Two fermions and an impurity in a one-dimensional trap

Two identical fermions A of mass 1 and an atom B of mass 6 move on a continuous line, each in a harmonic trap with ħ = ω = 1. Pairs repel by gδ(x − x′), with g(AB) = 3. E is the third level of even parity of the internal motion, without the centre of mass's ½.

Bounds are rounded outwards (lower ones down, upper ones up). Gaps come from the printed numbers.

In mass-scaled coordinates this is a plane oscillator, where a pair of reduced mass μ makes a δ line of strength γ = g√μ: 3√(6/7) = 2.7775 for AB. Each ordering fills a wedge of angle φ, with cos²φ = (1/2) × (6/7)/1² = 3/7 (49.107°) for AAB and cos²φ = (6/7) × (6/7)/6² = 1/49 (81.787°) for ABA. Free levels are 3, 5, 5, 7, 7, 7, 9, 9, …, and hard cores on all three pairs give 3 + 180°/49.107° in AAB, so 5 ≤ E ≤ 6.666.

In the free states with (3, 1) and (1, 3) quanta along and across AA, √π V = 2 × 2.7775 × [[108/343, 108/343], [108/343, 138/343]] ≈ [[1.749, 1.749], [1.749, 2.235]], with eigenvalues 0.226 and 3.758, so first order estimates 5 + 3.758/√π = 7.120, beyond even the hard-core value.

Weinstein weakens each line by letting it act on only n Hermite modes. With G their free resolvent, each negative eigenvalue of 1/γ + G(ε) is a level lifted above ε. Take ε = 5.36 and the mode exp(−x²/2), which leaves 4.86 for the motion across. On one line G = Γ(−2.18)/2Γ(−1.68) = −0.5041. Between lines √π G = Σⱼ C(2j, j) 4⁻ʲ cos²ʲφ/(2j + 1 − ε):
AB and the other AB: −1/4.36 − (1/98)/2.36 − (3/19208)/0.36 + 2.66×10⁻⁶/1.64 + 4.74×10⁻⁸/3.64 + …, so the whole series gives G = −0.1321.
On the normalized difference of the AB modes, 1/γ + G = 0.3600 − 0.5041 + 0.1321 ≈ −0.012. Of three free levels under 5.36, two can stay, so E ≥ 5.36. At 5.41, 0.067 lifts zero of three, too few.

Rayleigh–Ritz with polynomials in each wedge's polar coordinates gives upper bounds. Gaps are relative to the shift from 5, about 1.07.
n | trial functions | lower | upper | gap | time
1 | hard cores | 5.36 | 6.67 | 122% | 20 ms
2 | hard cores | 5.42 | 6.67 | 117% | 20 ms
4 | 36 | 6.064 | 6.085 | 2.0% | 30 ms
8 | 78 | 6.065896 | 6.065926 | 0.0028% | 30 ms
16 | 170 | 6.0659242 | 6.0659259 | 0.00016% | 50 ms
32 | 272 | 6.06592569 | 6.06592582 | 1.2×10⁻⁵% | 90 ms
So 6.06592569 ≤ E ≤ 6.06592582.

The same methods enclose the other low levels of this symmetry.
level | free | bounds (lower at n = 8) | all cores hard
lowest | 3 | [4.130764, 4.130770] | 1 + 180°/49.107° ≈ 4.665 in AAB
second | 5 | [5.120084, 5.120085] | 1 + 360°/81.787° ≈ 5.402 in ABA
fourth | 7 | [7.106182, 7.106185] | 3 + 360°/81.787° ≈ 7.402 in ABA
fifth | 7 | [7.772042, 7.772045] | 1 + 360°/49.107° ≈ 8.331 in AAB
sixth | 7 | [8.01583, 8.01594] | 5 + 180°/49.107° ≈ 8.665 in AAB

Scaling all couplings:
g(AB) | lower at n = 16 | upper
0.3 | 5.1951867 | 5.1951868
1.5 | 5.7238707 | 5.7238714
6 | 6.3507234 | 6.3507257
30 | 6.6097822 | 6.6097841